A two-electron GaN quantum dot in a magnetic field

Two electrons move in a continuous plane with ħω₀ = 0.5 meV of parabolic confinement and a perpendicular field of 0.2 T. GaN is modelled by one band with m* = 0.2, dielectric constant 9.5 and |g*| = 2, taking 1 hartree = 27211.4 meV and μ_B = 0.057884 meV/T as exact. Is the ground state a singlet or a triplet?

Bounds on ε, on energies and on the fields at which levels change order are rounded outwards (lower ones down, upper ones up). Percentages come from the printed bounds.

In meV, ½ħω_c = 0.057884 × 0.2/0.2 = 0.0578840, ħω = √(0.5² + 0.0578840²) = 0.503339, and the effective hartree is 27211.4 × 0.2/9.5² = 60.3023. So the relative motion is p² + r²/4 + λ/r with λ = √(60.3023/0.503339) = 10.9455. If λ/r raises its lowest level of angular momentum m by ε, the energy is 0.503339(2 + m + ε) − 0.0578840m, less 2 × 0.057884 × 0.2 = 0.023154 for the triplets of odd m. Only m ≥ 0 can win.

In the free state, Bazley gives ε ≥ min(λ/⟨r⟩, 2), and first order ε ≤ λ⟨r⟩/(2m + 1). The tangent 1/r ≥ 3/2a − r²/2a³ leaves an oscillator.
m | ⟨r⟩ | Bazley | a | tangent | first order
0 | √(π/2) | 2.000 | 2.9 | 5.6615 + 1(√0.1024 − 1), so 4.981 | 13.719
1 | (3/2)√(π/2) | 2.000 | 3 | 5.4728 + 2(√0.1892 − 1), so 4.342 | 6.860
2 | (15/8)√(π/2) | 2.000 | 3.2 | 5.1307 + 3(√0.3319 − 1), so 3.859 | 5.145

Now let f be that state times n powers of r. Rayleigh–Ritz gives upper bounds, and the inner projection λ/r ≥ λ|g⟩⟨g|r|g⟩⁻¹⟨g|, on the functions g = (free Hamiltonian − energy)f, gives lower ones.
m | at λ = 0 | simple bounds | n = 8
0 | 1.007 | [3.513, 7.912] | [3.88937, 3.88938]
1 | 1.429 | [3.614, 4.882] | [3.87666, 3.87667]
2 | 1.898 | [3.839, 4.488] | [4.02855, 4.02856]
The tangent at a = 3.4 puts m = 3 above 4.077 even with the Zeeman term, and rises by about 0.28 for each further m. So the ground state is the m = 1 triplet, with the m = 0 singlet 0.01270 to 0.01272 meV higher. Of the listed m, the simple bounds would leave m = 0, 1 and 2 open.

The first five m have these energies at other fields, where a higher m may lie lower.
B (T) | ħω | λ | m = 0 | m = 1 | m = 2 | m = 3 | m = 4
0 | √(0.25 + 0²) = 0.5000 | 10.98 | [3.870, 3.871] | [3.937, 3.938] | [4.122, 4.123] | [4.391, 4.392] | [4.716, 4.717]
0.05 | √(0.25 + 0.01447²) = 0.5002 | 10.98 | [3.871, 3.872] | [3.918, 3.919] | [4.095, 4.096] | [4.343, 4.344] | [4.659, 4.660]
0.1 | √(0.25 + 0.02894²) = 0.5008 | 10.97 | [3.874, 3.875] | [3.902, 3.903] | [4.070, 4.071] | [4.298, 4.299] | [4.606, 4.607]
0.3 | √(0.25 + 0.08683²) = 0.5075 | 10.90 | [3.913, 3.914] | [3.860, 3.861] | [3.997, 3.998] | [4.149, 4.150] | [4.427, 4.428]
0.4 | √(0.25 + 0.1158²) = 0.5132 | 10.84 | [3.946, 3.947] | [3.854, 3.855] | [3.976, 3.977] | [4.091, 4.092] | [4.356, 4.357]
0.6 | √(0.25 + 0.1737²) = 0.5293 | 10.67 | [4.038, 4.039] | [3.868, 3.869] | [3.963, 3.964] | [4.007, 4.008] | [4.250, 4.251]

These selected pairs of levels provably change order:
m | n | between (T) | width/upper end | time
0 and 1 | 2 | not resolved | – | –
0 and 1 | 3 | not resolved | – | –
0 and 1 | 4 | 0.145 and 0.174 | 17% | 0.34 s
0 and 1 | 6 | 0.16819 and 0.16820 | 0.0059% | 0.20 s
1 and 3 | 8 | 0.91401 and 0.91402 | 0.0011% | 0.25 s
1 and 2 | 8 | 1.56544 and 1.56545 | 0.00064% | 0.25 s